Strictly correlated electrons in Tc³⁺ 1s² (2s,2p)⁸ (3s,3p)⁸ 3d¹⁰ (4s,4p)⁸ 4d⁴

In the continuum and atomic units, Tc³⁺ is given a spherical model density ρ by Slater's rules, with ζ rounded to two decimals. Each shell's radial distribution is ∝ r²ⁿ exp(−2ζr): 1s² has n = 1, ζ = 43 − 0.3 = 42.7; (2s,2p)⁸ has n = 2, ζ = (43 − 7·0.35 − 2·0.85)/2 → 19.43; (3s,3p)⁸ has n = 3, ζ = (43 − 7·0.35 − 8·0.85 − 2)/3 → 10.58; 3d¹⁰ has n = 3, ζ = (43 − 9·0.35 − 18)/3 → 7.28; (4s,4p)⁸ has n = 3.7, ζ = (43 − 7·0.35 − 18·0.85 − 10)/3.7 → 4.12; 4d⁴ has n = 3.7, ζ = (43 − 3·0.35 − 36)/3.7 → 1.61. Pairs at distance d repel with w = 1/d. V is the least mean repulsion of any plan, a joint distribution of the 40 positions with density ρ.

Bounds on V and on integrals are rounded outwards (lower ones down, upper ones up), and percentages come from the printed numbers unless stated otherwise. The tangent's constant term is rounded down, and each ⟨1/r⟩_k is rounded up.

Per electron, the shells have
shell | ⟨1/r⟩ | ⟨r⟩ | ⟨r²⟩ | mean 1/d with itself and later shells
1s | 42.7 | 0.0351 | 0.00165 | 26.69, 9.494, 3.526, 2.427, 1.114, 0.4351
2sp | 9.71 | 0.129 | 0.0199 | 7.059, 3.445, 2.412, 1.113, 0.4351
3sp | 3.53 | 0.331 | 0.125 | 2.731, 2.171, 1.107, 0.4351
3d | 2.43 | 0.481 | 0.264 | 1.879, 1.083, 0.4350
4sp | 1.11 | 1.02 | 1.16 | 0.8864, 0.4299
4d | 0.435 | 2.61 | 7.62 | 0.3464
The Hartree energy is U = ½∬ρρ/d ≈ 2·26.69 + 16·9.494 + 16·3.526 + 20·2.427 + 16·1.114 + 8·0.4351 + 32·7.059 + 64·3.445 + 80·2.412 + 64·1.113 + 32·0.4351 + 32·2.731 + 80·2.171 + 64·1.107 + 32·0.4351 + 50·1.879 + 80·1.083 + 40·0.4350 + 32·0.8864 + 32·0.4299 + 8·0.3464 ≈ 1645. The unrounded terms give 1644.756, which is used below.

For a closed-form bound, project each position stereographically to a unit vector X in four dimensions, with r = 0.23 on the equator. Then 1/d = cc′/|X − X′| for c² = 0.46/(0.0529 + r²). By its tangent in |X − X′|² near 1.45², 1/|X − X′| is at least 0.7064 + 0.328 X·X′. The pair sums are squares of Σc and ΣcX less self-terms, and a mean square is at least the squared mean. With ∫ρc ≥ 60.98, ∫ρc² ≤ 121.3 and |∫ρcX| ≥ 2.12, this gives V ≥ ½[0.7064(60.98² − 121.3) + 0.328(2.12² − 121.3)] ≥ 1251.

A simple plan puts electron k in the k-th concentric shell of unit charge, in a random direction. By Newton's theorem it sees the inner ones as central charges, so V ≤ Σ(k − 1)⟨1/r⟩_k ≤ 1·25.5 + 2·16.8 + 3·12.8 + 4·10.6 + 5·9.09 + 6·7.96 + 7·7.04 + 8·6.26 + 9·5.58 + 10·5.00 + 11·4.50 + 12·4.10 + 13·3.76 + 14·3.48 + 15·3.24 + 16·3.03 + 17·2.85 + 18·2.68 + 19·2.53 + 20·2.39 + 21·2.25 + 22·2.13 + 23·2.00 + 24·1.88 + 25·1.76 + 26·1.64 + 27·1.52 + 28·1.40 + 29·1.28 + 30·1.17 + 31·1.07 + 32·0.966 + 33·0.872 + 34·0.778 + 35·0.676 + 36·0.560 + 37·0.446 + 38·0.358 + 39·0.268 ≤ 1547.

Upper bounds. The mean number N(r) within r is 1, 2, … at r = 0.0300, 0.0504, 0.0699, 0.0870, 0.103, 0.118, 0.134, 0.151, 0.170, 0.190, 0.211, 0.234, 0.256, 0.277, 0.299, 0.320, 0.341, 0.363, 0.385, 0.408, 0.432, 0.458, 0.486, 0.517, 0.551, 0.591, 0.636, 0.688, 0.749, 0.819, 0.898, 0.987, 1.09, 1.21, 1.37, 1.61, 2.01, 2.51, 3.15. Cut ρ into 4000 thin shells of equal weight, deal them into 100 equally likely configurations, optimize each one's angles and rotate it at random. Placing electrons at N(r) = t, 1 + t, 2 + t, … for 0 < t < 1 gives V ≤ 1430.00, the zigzag t, 2 − t, 2 + t, 4 − t, 4 + t, … gives 1427.99, and annealing the deal gives 1427.50 (72 s).

Lower bounds. Suppose w ≥ g = u(r) + u(r′) + Σ_{l≤L} K_l(r, r′) P_l(cos θ) at all radii and mutual angles θ, where each kernel K_l is positive semidefinite. Summed over all pairs and self-pairs, its term is a sum of squared multipole moments, which average at least those of ρ (zero for l > 0). So V ≥ 39∫ρu + ½∬ρρK₀ − ½Σ∫ρK_l(r, r). A semidefinite program finds g in 22 radial splines, and interval arithmetic checks it everywhere, lowering it slightly where needed. Gaps to the best plan are relative to U − V ≈ 217:
L | unknowns | V ≥ | gap | time | g at r = r′ = 0.41
0 | 253 | 1094.19 | 154% | 13 s | 1.22
1 | 506 | 1356.13 | 33% | 21 s | 1.72 + 0.78 cos θ
2 | 759 | 1403.03 | 11% | 25 s | 1.88 + 1.01 cos θ + 0.35 P₂
3 | 1012 | 1421.35 | 2.8% | 31 s | 1.99 + 1.23 cos θ + 0.61 P₂ + 0.23 P₃
4 | 1265 | 1425.18 | 1.1% | 37 s | 2.05 + 1.34 cos θ + 0.76 P₂ + 0.35 P₃ + 0.11 P₄
6 | 1771 | 1426.10 | 0.65% | 53 s | 2.08 + 1.40 cos θ + 0.84 P₂ + 0.43 P₃ + 0.17 P₄ + 0.04 P₅
8 | 2277 | 1426.15 | 0.62% | 80 s | 2.08 + 1.40 cos θ + 0.84 P₂ + 0.43 P₃ + 0.17 P₄ + 0.04 P₅
Terms of g under 0.005 in size are left out.

So 1426.15 ≤ V ≤ 1427.50, and rounding outwards, −218.61 ≤ V − U ≤ −217.25. What follows is uncertified. In the best plan, multipole fluctuations account for 3% of the unrounded gap (l = 2), 3% (l = 3), 4% (l = 4) and 3% (l = 5). The rest is any other l, w − g on the plan's pairs, and discretization. The point-charge-plus-continuum model of V − U, −1.451∫ρ^(4/3) + 0.005317∫|∇ρ|²/ρ^(4/3) ≈ −225.18 + 7.62 = −217.56, lies inside that bracket.

The bound's derivative approximates the Kantorovich potential v = δV/δρ; a trap −v would balance the repulsion. The last three columns are averages over the best plan, for an electron at r and for the count within r:
r | N(r) | ρ | v − v(4.2) | r² × outward force | distance to nearest neighbour | count's variance
0.013 | 0.20 | 16571 | 162 | 0.05 | 0.058 | 0.2
0.022 | 0.60 | 8056 | 158 | 0.20 | 0.057 | 0.2
0.1 | 4.83 | 516 | 122 | 3.85 | 0.096 | 0.5
0.17 | 9.02 | 141 | 99.6 | 7.62 | 0.14 | 1.0
0.27 | 13.66 | 50 | 78.6 | 12.34 | 0.21 | 0.9
0.36 | 17.88 | 28 | 65.5 | 16.20 | 0.27 | 0.7
0.46 | 22.08 | 14 | 54.7 | 19.82 | 0.33 | 1.0
0.61 | 26.45 | 4.8 | 43.0 | 23.97 | 0.41 | 0.8
0.88 | 30.79 | 1.3 | 29.8 | 28.56 | 0.59 | 0.6
1.4 | 35.14 | 0.20 | 16.9 | 32.92 | 1.0 | 0.4
3.5 | 39.37 | 0.0057 | 1.82 | 37.54 | 2.7 | 0.3
4.2 | 39.78 | 0.0016 | 0 | 38.21 | 3.3 | 0.2

How closely the rounded series for g follow w at r = r′ = 0.41 (rounded and not yet lowered, they can slightly exceed it):
θ | w | L = 1 | L = 2 | L = 4 | L = 8
15° | 9.34 | 2.47 | 3.17 | 4.38 | 4.67
30° | 4.71 | 2.40 | 2.97 | 3.80 | 3.95
45° | 3.19 | 2.27 | 2.68 | 3.08 | 3.12
60° | 2.44 | 2.11 | 2.34 | 2.44 | 2.44
75° | 2.00 | 1.92 | 2.00 | 1.99 | 2.00
90° | 1.72 | 1.72 | 1.71 | 1.71 | 1.72
105° | 1.54 | 1.52 | 1.48 | 1.54 | 1.54
120° | 1.41 | 1.33 | 1.33 | 1.41 | 1.41
150° | 1.26 | 1.04 | 1.22 | 1.25 | 1.27
180° | 1.22 | 0.94 | 1.22 | 1.23 | 1.22

Each program's dual is a relaxed pair distribution. In any plan 40 + 2⟨Σ_{i<j} P_l(cos θ)⟩ is a mean square, but these distributions need to keep it nonnegative only for l ≤ L:
l | L = 1 | L = 2 | L = 4 | L = 8 | plan
1 | 0.4 | 0.1 | 0.2 | 0.2 | 0.2
2 | −718 | 2.6 | 1.6 | 2.0 | 1.6
3 | 95 | −715 | 5 | 5 | 6
4 | 593 | 490 | 16 | 14 | 15
5 | −26 | 10 | −221 | 24 | 29
6 | −395 | 511 | 284 | 54 | 60